A particle in a wavy disc with the harmonics 2 and 6

A hard wall follows (0.6ρ cos t, ρ sin t), with ρ = 1 − 0.1 cos 2t − 0.05 cos 6t. Bound the lowest eigenvalue λ of the continuum −∇² inside.

Bounds, including those on the sums u and v, are rounded outwards (lower ones down, upper ones up). Percentages come from the printed bounds.

The area is 0.60375π, so Faber–Krahn gives λ ≥ 9.578. In polar coordinates, these two sums solve −∇²ψ = k²ψ exactly, for k = 3.38 and 3.56:

u = J₀(3.38r) − J₂(3.38r) cos 2θ − 0.84 J₄(3.38r) cos 4θ − 10 J₆(3.38r) cos 6θ
v = J₀(3.56r) − J₂(3.56r) cos 2θ − 0.88 J₄(3.56r) cos 4θ − 5.5 J₆(3.56r) cos 6θ

Along the part of the wall that symmetry doesn't repeat, with each term rounded to three decimals and left out if that gives zero:

t | r, θ | u on the wall | v on the wall
0° | 0.510, 0.0° | 0.384 − 0.288 − 0.017 − 0.005 = 0.074 | 0.331 − 0.310 − 0.021 − 0.004 = −0.004
7.5° | 0.529, 12.4° | 0.348 − 0.275 − 0.012 − 0.002 = 0.059 | 0.292 − 0.296 − 0.016 − 0.001 = −0.021
15° | 0.580, 24.1° | 0.247 − 0.229 + 0.003 + 0.009 = 0.030 | 0.187 − 0.245 + 0.004 + 0.006 = −0.048
22.5° | 0.650, 34.6° | 0.112 − 0.140 + 0.030 + 0.018 = 0.020 | 0.048 − 0.148 + 0.037 + 0.013 = −0.050
30° | 0.721, 43.9° | −0.017 − 0.017 + 0.057 + 0.004 = 0.027 | −0.081 − 0.017 + 0.071 + 0.003 = −0.024
37.5° | 0.780, 52.0° | −0.114 + 0.112 + 0.065 − 0.038 = 0.025 | −0.176 + 0.115 + 0.081 − 0.028 = −0.008
45° | 0.825, 59.0° | −0.180 + 0.224 + 0.049 − 0.076 = 0.017 | −0.237 + 0.228 + 0.061 − 0.056 = −0.004
52.5° | 0.865, 65.3° | −0.233 + 0.315 + 0.016 − 0.085 = 0.013 | −0.286 + 0.316 + 0.019 − 0.061 = −0.012
60° | 0.917, 70.9° | −0.291 + 0.382 − 0.029 − 0.056 = 0.006 | −0.336 + 0.377 − 0.035 − 0.041 = −0.035
67.5° | 0.986, 76.0° | −0.351 + 0.420 − 0.084 + 0.022 = 0.007 | −0.381 + 0.404 − 0.102 + 0.015 = −0.064
75° | 1.063, 80.9° | −0.391 + 0.423 − 0.148 + 0.167 = 0.051 | −0.402 + 0.392 − 0.176 + 0.119 = −0.067
82.5° | 1.126, 85.5° | −0.403 + 0.403 − 0.201 + 0.343 = 0.142 | −0.397 + 0.358 − 0.236 + 0.243 = −0.032
90° | 1.150, 90.0° | −0.402 + 0.391 − 0.222 + 0.428 = 0.195 | −0.389 + 0.340 − 0.260 + 0.301 = −0.008

A fine grid with a bound on the second derivative proves u ≥ 0.0028 and v ≤ −0.0037 on the whole wall. As v(0) = 1, a nodal domain of v lies inside, so λ ≤ 3.56² = 12.6736. If u were negative somewhere inside, that nodal domain would have the level 3.38², and so by Faber–Krahn an area of at least 0.5062π. For r ≤ 0.35, |Jₘ(x)| ≤ (x/2)ᵐ/m! gives u ≥ J₀(1.183) − 0.180 > 0. The remaining area 0.48125π is too small. So u is positive, and by Barta λ ≥ 3.38² = 11.4244. Linear programs for the coefficients, which must leave a margin for the gaps in the grid, give:

highest order | lower | upper | gap/upper | time
0 | 4.37 | none found | – | 0.2 s
2 | 10.8 | 13.4 | 19% | 0.4 s
4 | 10.8 | 13.3 | 19% | 0.4 s
8 | 11.91 | 12.28 | 3.0% | 0.6 s
14 | 12.01 | 12.17 | 1.3% | 0.8 s
22 | 12.02 | 12.17 | 1.2% | 1.2 s
34 | 12.02 | 12.17 | 1.2% | 1.6 s

The best lower bound, 12.02, beats Faber–Krahn by 25%.